Two proposed lower bounds for three attracting masses, 2, 2 and 5

In the 3D continuum (ħ = 1), three particles with masses 2, 2 and 5 have
H = p₁²/4 + p₂²/4 + p₃²/10 − 2/r₁₂ − 2/r₁₃ − 3/r₂₃.
E is the bottom of the spectrum at zero total momentum, with no exchange symmetry imposed.
Test these claims.
(a) The local energy of exp(−r₁₂ − 10r₁₃/7 − 15r₂₃/7) is at least its value for a large triangle, where the 1/r terms vanish and no cosine exceeds 1: E ≥ (−2 − 20/7 − 45/7 − 20/7 − 30/7 − 120/49)/4.
(b) With reduced masses 1, 10/7 and 10/7, no pair can lie below its own ground state, so E ≥ −2 − 20/7 − 45/7.

Final and intermediate bounds are rounded outwards (lower ones down, upper ones up), with their coefficients rounded in the safe direction. The gap comes from the printed bounds.

1. A trial state. Any state's mean energy bounds E from above. Put r₁₂ = x + y, r₁₃ = x + z, r₂₃ = y + z, with volume r₁₂r₁₃r₂₃ dx dy dz. For the weight exp(−αx − βy − γz), let Π = αβγ. In units of 1/Π³, the overlap (the integral of 1) is 2(α + β + γ)(αβ + αγ + βγ) − 4Π, and the integral of 1/r₁₂ is 2α²β² + (α + β + γ)Π. By parts, ψ = e^(−F) has ⟨p²⟩ = ⟨∇²F⟩/2. Take ψ = exp(−r₁₂ − 3r₁₃/2 − 2r₂₃).
ψ² has (α, β, γ) = (5, 6, 7), Π = 210 and overlap 2·18·107 − 4·210 = 3012. 1/r₁₂ gives 2·30² + 3780 = 5580, 1/r₁₃ gives 2·35² + 3780 = 6230 and 1/r₂₃ gives 2·42² + 3780 = 7308.
Then p₁² gives 5580 + (3/2)·6230 = 14925, p₂² gives 5580 + 2·7308 = 20196 and p₃² gives (3/2)·6230 + 2·7308 = 23961. The kinetic energy is (1/4)·14925 + (1/4)·20196 + 0.1·23961 = 11176.35 and the net attraction is 2·5580 + 2·6230 + 3·7308 = 45544.
Multiplying the exponents by λ gives ⟨H⟩ ≤ 3.7107λ² − 15.120λ. At λ ≈ 2.037, E ≤ −15.120²/(4·3.7107) = −9072/589 ≤ −15.40.

2. A bound that holds. Each of these momenta is conjugate to its pair's separation, and is squared using p₁ + p₂ + p₃ = 0:
k₁₂ = 0.6p₁ − 0.4p₂, k₁₂² = 0.6p₁² + 0.4p₂² − 0.24p₃²
k₁₃ = 3p₁/4 − p₃/4, k₁₃² = 3p₁²/4 − 3p₂²/16 + p₃²/4
k₂₃ = 2p₂/3 − p₃/3, k₂₃² = −2p₁²/9 + 2p₂²/3 + p₃²/3
The kinetic energy is at least 0.237k₁₂² + 0.231k₁₃² + 0.297k₂₃², term by term:
p₁²: 0.6·0.237 + (3/4)·0.231 − (2/9)·0.297 ≤ 1/4
p₂²: 0.4·0.237 − (3/16)·0.231 + (2/3)·0.297 ≤ 1/4
p₃²: −0.24·0.237 + (1/4)·0.231 + (1/3)·0.297 ≤ 0.1
As ak² − g/r ≥ −g²/(4a), E ≥ −(4/0.237 + 4/0.231 + 9/0.297)/4 ≥ −16.13.

3. The claims.
(a) comes to −5.22 (rounded down), and is false: the trial state lies at least 10.18 below it. Those exponents are half the cusp values, so −1/r₁₂ − 1/r₁₃ − 3/(2r₂₃) is left over and the local energy has no lower bound.
(b) comes to −11.29 (rounded down), and is false: the trial state lies at least 4.11 below it. At zero total momentum the pairs' kinetic energies add up to the total only with the weights (mᵢ + mⱼ)/9, which are 4/9, 7/9 and 7/9.

Result: −16.13 ≤ E ≤ −15.40. The gap is 4.7% of the trial state's total binding, 15.40.